The hyperfine ground state of an organic triplet with 4 nuclei

A spin 1, S₁, has H = Σ A S₁·I (model values, MHz) with 1 × ¹H (I = 1/2, A = 50), 1 × ¹³C (I = 1/2, A = 12) and 2 × ¹H (I = 1/2, A = 6). Bound the lowest energy E₀.

Bounds are rounded outwards (lower ones down, upper ones up), term by term in the sums for δ. Errors come from the printed bounds.

E₀ is at least the sum of the minima of H's parts, and for spins a ≤ b a dot product lies between −a(b+1) and ab. Nucleus by nucleus, E₀ ≥ −50×(1/2)×(1 + 1) − 12×(1/2)×(1 + 1) − 2×6×(1/2)×(1 + 1) = −74.

Call the groups' total spins S₂ to S₄. A star of bonds has no sign problem, so by Perron–Frobenius the ground state has each at its largest size, K = 1/2 for S₂, 1/2 for S₃ and 2×1/2 = 1 for S₄. Lieb–Mattis gives its total spin, S = |1/2 + 1/2 + 1 − 1| = 1. The collinear state gives E₀ ≤ −1×(50×1/2 + 12×1/2 + 6×1) = −37, and group by group E₀ ≥ −50×(1/2)×(1 + 1) − 12×(1/2)×(1 + 1) − 6×1×(1 + 1) = −74.

Slice the couplings into nested layers, each with one coupling to a sum of spins S(…):
  38 S₁·S₂ ≥ −38×(1/2)×(1 + 1) = −38
  6 S₁·S(2,3) ≥ −6×1×(1 + 1) = −12
  6 S₁·S(2,3,4) ≥ −6×1×(2 + 1) = −18
So E₀ ≥ −68.

Split S₁ into 2 spins 1/2, and minimize each alone. For spin 1/2 and A > 0 the ground state has every group up and the central spin down, mixed with single flip-flops. Its energy is −ΣAK/2 − δ, where the secular equation reads δ = Σ A²K/(2ΣAK + 2δ − A). Here 2ΣAK = 74 and A²K = 50²×1/2 = 1250, 12²×1/2 = 72, 6²×1 = 36. The right side falls with δ, so upper and lower bounds alternate, starting from half the largest A:
  δ ≤ 25 gives δ ≥ 1250/74 + 72/112 + 36/118 ≥ 16.89 + 0.64 + 0.3 = 17.83
  δ ≥ 17.83 gives δ ≤ 1250/59.66 + 72/97.66 + 36/103.66 ≤ 20.96 + 0.74 + 0.35 = 22.05
  δ ≤ 22.05 gives δ ≥ 1250/68.1 + 72/106.1 + 36/112.1 ≥ 18.355 + 0.678 + 0.321 = 19.354
  δ ≥ 19.354 gives δ ≤ 1250/62.708 + 72/100.708 + 36/106.708 ≤ 19.934 + 0.715 + 0.338 = 20.987
So E₀ ≥ −2×(74/4 + 20.987) = −78.974. That does not improve on the layers.

From above, couple spins of sizes a and b to c (a ⊗ b → c), step by step. In a coupled state Sᵢ acts as gᵢS(X) (projection theorem), with g = 1 at first. Joining X to Y adds the energy G times the product S(X)·S(Y), where G = Σ A gᵢgⱼ over the bonds between them:
  Align S(3,4) to 3/2: g = 1/3 for spin 1/2 and 2/3 for spin 1.
  S₁ with S₂, 1 ⊗ 1/2 → 1/2: product (0.75 − 2 − 0.75)/2 = −1, G = 50, energy −50; g scales by (2 − 1)/0.75 = 4/3 and −1/3.
  S(1,2) with S(3,4), 1/2 ⊗ 3/2 → 1: product (2 − 0.75 − 3.75)/2 = −1.25, G = 12×(1/3)×(4/3) + 6×(2/3)×(4/3) = 32/3, energy −40/3.
So E₀ ≤ −50 − 40/3 = −190/3, with S = 1.

Diagonalizing 8 states certifies −64.644 ≤ E₀ ≤ −64.643 MHz. Measured from the upper end, and relative to the 27.643 that it gains below the collinear state, the errors are 34% for nuclei, 34% for groups, 12% for layers, 52% for δ and 4.7% for the coupled state. At total Sᶻ = 1, ⟨Sᶻ⟩ ≈ −0.334 for S₁, 0.125 for S₂, 0.284 for S₃ and 0.925 for S₄.